Effective mass along ∇x from the ground state's density, in a hexagonal lattice with plane group p3m1

In the infinite continuum, H = −∇² + (∇²√ρ)/√ρ has ground state √ρ, where

ρ = 1 + 0.1 C₁
C₁ = sin(3x − 2y) − sin(3x − y) + sin(2x − 3y) − sin(2x + y) − sin(x − 3y) + sin(x + 2y)

The coordinates are the phases of the reciprocal basis vectors, in which ∇² = ∂x² + ∂x∂y + ∂y². For small k along ∇x the lowest band is φ|k|². Bound φ = m/m*, which is also a mean-field condensate's superfluid fraction at this density.

Bounds are rounded outwards (lower ones down, upper ones up). Percentages come from the printed numbers.

For periodic u, the state √ρ exp(iκ(x + u)) has energy κ²J, where J = ⟨ρ|∇(x + u)|²⟩ is a mean over the cell. The best u is exact to order κ², so φ = min J. Subdividing the cell proves 0.48 ≤ ρ ≤ 1.52, so φ ≥ 0.48. By Cauchy–Schwarz, any conserved current also gives a lower bound. A uniform one gives φ ≥ 1/⟨1/ρ⟩ ≥ 0.96. At fixed x, ρ averages to 1, so no u(x) improves on φ ≤ 1.

Any u has a residual r = ∇·ρ∇(x + u), and correcting it would lower J by exactly ⟨r (−∇·ρ∇)⁻¹ r⟩. Replacing ρ there by its extremes puts the minimum between J − R/0.48 and J − R/1.52, where R = ⟨r (−∇²)⁻¹ r⟩. These 21 waves are needed, with −∇²f = tf:

wave | t | mean square
f₁ = cos(3x − y) + cos(2x + y) | 7 | 1
f₂ = cos(3x − 2y) + cos(x + 2y) | 7 | 1
f₃ = cos(2x − 3y) + cos(x − 3y) | 7 | 1
f₄ = sin x | 1 | 1/2
f₅ = sin y + sin(x − y) | 1 | 1
f₆ = sin(2x − y) + sin(x + y) | 3 | 1
f₇ = sin(3x − y) + sin(2x + y) | 7 | 1
f₈ = sin(3x − 2y) + sin(x + 2y) | 7 | 1
f₉ = sin(2x − 3y) − sin(x − 3y) | 7 | 1
f₁₀ = sin(4x − 2y) + sin(2x + 2y) | 12 | 1
f₁₁ = sin 4x | 16 | 1/2
f₁₂ = sin 4y + sin(4x − 4y) | 16 | 1
f₁₃ = sin(5x − y) + sin(4x + y) | 21 | 1
f₁₄ = sin(5x − 4y) + sin(x + 4y) | 21 | 1
f₁₅ = sin(4x − 5y) − sin(x − 5y) | 21 | 1
f₁₆ = sin 5x | 25 | 1/2
f₁₇ = sin 5y + sin(5x − 5y) | 25 | 1
f₁₈ = sin(6x − 3y) + sin(3x + 3y) | 27 | 1
f₁₉ = sin(6x − 2y) + sin(4x + 2y) | 28 | 1
f₂₀ = sin(6x − 4y) + sin(2x + 4y) | 28 | 1
f₂₁ = sin(4x − 6y) − sin(2x − 6y) | 28 | 1

∇x·∇C₁ = −2.5 f₁ + 2 f₂ + 0.5 f₃. So u = 0 has r = −0.25 f₁ + 0.2 f₂ + 0.05 f₃ and R = 0.25²×1/7 + 0.2²×1/7 + 0.05²×1/7 ≈ 0.01500, giving 0.968 ≤ φ ≤ 0.991. Next vary u in f₁, f₂ and f₃.

−∇·(C₁∇f₁) = −(1/4) f₅ − (7/4) f₈ − (7/4) f₉ + 3 f₁₀ − 4 f₁₂ + (21/4) f₁₃ + (21/4) f₁₄ − (25/2) f₁₆ + (27/4) f₁₈ − 7 f₁₉
−∇·(C₁∇f₂) = −(1/4) f₅ − (3/4) f₆ + (7/4) f₇ − (7/4) f₉ + 8 f₁₁ − (21/4) f₁₃ − (21/4) f₁₅ + (25/4) f₁₇ − (27/4) f₁₈ + 7 f₂₀
−∇·(C₁∇f₃) = (1/2) f₄ + (3/4) f₆ + (7/4) f₇ − (7/4) f₈ − 3 f₁₀ − 4 f₁₂ − (21/4) f₁₄ + (21/4) f₁₅ + (25/4) f₁₇ + 7 f₂₁

With coefficients c₁, c₂ and c₃, J = 1 + 0.5 c₁ − 0.4 c₂ − 0.1 c₃ + 7 c₁² + 7 c₂² + 7 c₃². Near its minimum, u = −0.036 f₁ + 0.029 f₂ + 0.007 f₃ has J ≈ 0.985002 and
r = 0.002 f₁ − 0.003 f₂ + 0.001 f₃ − 0.00035 f₄ − 0.000175 f₅ + 0.00165 f₆ − 0.0063 f₇ − 0.005075 f₈ − 0.001225 f₉ + 0.0129 f₁₀ − 0.0232 f₁₁ − 0.0116 f₁₂ + 0.034125 f₁₃ + 0.022575 f₁₄ + 0.01155 f₁₅ − 0.045 f₁₆ − 0.0225 f₁₇ + 0.043875 f₁₈ − 0.0252 f₁₉ − 0.0203 f₂₀ − 0.0049 f₂₁.
Then R ≈ 0.000308 (its largest parts being 23% from f₁₈, 18% from f₁₃ and 13% from f₁₆), so 0.98436 ≤ φ ≤ 0.98480. The best u has the symmetry of ∇x·∇ρ, and all such waves up to a cutoff give:

symmetrized waves in u | J ≤ | φ ≥ | φ ≤ | width/(1 − φ) | time
17 with t ≤ 7 | 0.98499 | 0.98438 | 0.98480 | 2.7% | 2 ms
40 with t ≤ 19 | 0.98496 | 0.98442 | 0.98479 | 2.4% | 1 ms
90 with t ≤ 48 | 0.9846855 | 0.9846725 | 0.9846814 | 0.058% | 10 ms
202 with t ≤ 108 | 0.98467862 | 0.98467857 | 0.98467861 | 0.00026% | 3 ms

So 1.01555978 ≤ m*/m ≤ 1.01555983. Second order in ρ − 1 gives 1 − 0.01500, which is provably too high, by about 2.1% of 1 − φ.

Changing the modulation gives:

ρ | second order | certified φ
1 + 0.05 C₁ | 0.9963 | [0.9962, 0.9963]